Ground-state bootstrap of two planar rotors with dipole-like coupling

The angles φⱼ have period 2π, and nⱼ = −i ∂/∂φⱼ has no cut-off. H = n₁² + 0.5n₂² + V, with
  V = cos φ₁ + cos φ₂ − 6 cos 2φ₁ − 9 cos(φ₁ + φ₂) − 3 cos(φ₁ − φ₂) − 6 cos 2φ₂.
Bound the ground energy E₀ on both sides.

Bounds, including derived ones, are rounded outwards (lower ones down, upper ones up). Gaps come from the printed numbers.

The ground state is invariant under (φ₁, φ₂) → (−φ₁, −φ₂). For an angle θ, write i[H, θ] = 2κm with [θ, m] = i, and V′ = i[m, V]. The stationarity of m sin tθ is the recursion 2κt⟨m cos tθ m⟩ = ⟨V′ sin tθ⟩ − ½κt³⟨cos tθ⟩. For instance, at t = 1:
  θ = 2φ₁: κ = 4, m = 0.5n₁, V′ = −0.5 sin φ₁ + 6 sin 2φ₁ + 4.5 sin(φ₁ + φ₂) + 1.5 sin(φ₁ − φ₂)
    ⟨m cos θ m⟩ = (12 − ⟨cos φ₁⟩ − 8⟨cos 2φ₁⟩ + 3⟨cos(φ₁ + φ₂)⟩ + 9⟨cos(φ₁ − φ₂)⟩ + ⟨cos 3φ₁⟩ − 12⟨cos 4φ₁⟩ − 9⟨cos(3φ₁ + φ₂)⟩ − 3⟨cos(3φ₁ − φ₂)⟩)/32
  θ = φ₁ + φ₂: κ = 1.5, m = (2n₁ + n₂)/3, V′ = (−2 sin φ₁ − sin φ₂ + 24 sin 2φ₁ + 27 sin(φ₁ + φ₂) + 3 sin(φ₁ − φ₂) + 12 sin 2φ₂)/3
    ⟨m cos θ m⟩ = (54 − 2⟨cos φ₁⟩ − 4⟨cos φ₂⟩ − 6⟨cos 2φ₁⟩ − 9⟨cos(φ₁ + φ₂)⟩ + 72⟨cos(φ₁ − φ₂)⟩ + 6⟨cos 2φ₂⟩ + 4⟨cos(2φ₁ + φ₂)⟩ + 2⟨cos(φ₁ + 2φ₂)⟩ − 48⟨cos(3φ₁ + φ₂)⟩ − 54⟨cos(2φ₁ + 2φ₂)⟩ − 24⟨cos(φ₁ + 3φ₂)⟩)/36

For a real periodic F, H is the local energy ε = (H exp F)/exp F plus a positive form in the operators ∂ⱼ − ∂ⱼF. Take
  F = −1.2 cos φ₁ − 1.8 cos φ₂ + 1.6 cos(φ₁ + φ₂) + 1.1 cos(φ₁ − φ₂) + 0.3 cos 2φ₂
  ∂₁F = 1.2 sin φ₁ − 1.6 sin(φ₁ + φ₂) − 1.1 sin(φ₁ − φ₂)
  ∂₂F = 1.8 sin φ₂ − 1.6 sin(φ₁ + φ₂) + 1.1 sin(φ₁ − φ₂) − 0.6 sin 2φ₂
  ε = −4.4475 + 2.23 cos φ₁ + 3.88 cos φ₂ − 4.4 cos 2φ₁ − 6.93 cos(φ₁ + φ₂) − 1.83 cos(φ₁ − φ₂) − 5.47 cos 2φ₂ − 1.92 cos(2φ₁ + φ₂) − 1.32 cos(2φ₁ − φ₂) − 1.44 cos(φ₁ + 2φ₂) − 0.99 cos(φ₁ − 2φ₂) − 0.54 cos 3φ₂ + 1.92 cos(2φ₁ + 2φ₂) + 0.9075 cos(2φ₁ − 2φ₂) + 0.48 cos(φ₁ + 3φ₂) + 0.33 cos(φ₁ − 3φ₂) + 0.09 cos 4φ₂
A sum of squares proves ε ≥ −19.46, so E₀ ≥ −19.46.

At level L, an operator O combines products of up to L of V's exponentials, and of up to L − 1 with one nⱼ. Every state has ⟨O†O⟩ ≥ 0, and the ground state is stationary and has ⟨O†[H, O]⟩ ≥ 0 too. The least and greatest ⟨H⟩ that they allow bound E₀, by exactly checked semidefinite duals. The gap is from the lower bound to the best trial energy, relative to the zero-point energy, E₀ − min V ≈ 7.00.

L | operators | lower, from ⟨O†O⟩ alone | lower | upper | gap | seconds
1 | 15 | −19.21 | −19.18 | none | 0.026 | 0.07
2 | 67 | −18.9993138 | −18.99930907 | −14.15 | 4.9×10⁻⁸ | 2

Trial states give E₀ ≤ −18.973 (a product state) and E₀ ≤ −18.99930873 (all |nⱼ| ≤ 15).

The constraints bound other means too. The last two columns are uncertified.

mean of | certified at level 2, with ⟨H⟩ ≤ the trial energy | an optimum of ⟨O†O⟩ ≥ 0 at level 1 | product state
cos(φ₁ − φ₂) | [0.88720, 0.88721] | 0.89 | 0.90
cos(φ₁ + φ₂) | [0.90428, 0.90429] | 0.91 | 0.90
cos 2φ₁ | [0.77122, 0.77123] | 0.78 | 0.77
cos 2φ₂ | [0.83557, 0.83558] | 0.83 | 0.84
cos φ₁ | [−0.93689, −0.93688] | −0.89 | −0.94
n₁² | [1.93385, 1.93387] | 1.86 | 1.94
n₁n₂ | [0.20515, 0.20516] | 0.18 | 0 within 10⁻⁴
n₂² | [2.80137, 2.80138] | 2.45 | 2.82

O = 0.2 sin φ₁ − sin φ₂ − 0.2 sin 2φ₂ has zero mean, ⟨O[H, O]⟩ ≤ 0.23 and ⟨O²⟩ ≥ 0.041, so E₁ − E₀ ≤ 5.610 (diagonalization gives 3.782). The harmonic approximation min V + ½Σω, with min V ≈ −26 and ω ≈ 5.93, 8.71, gives −18.68, which is provably too high.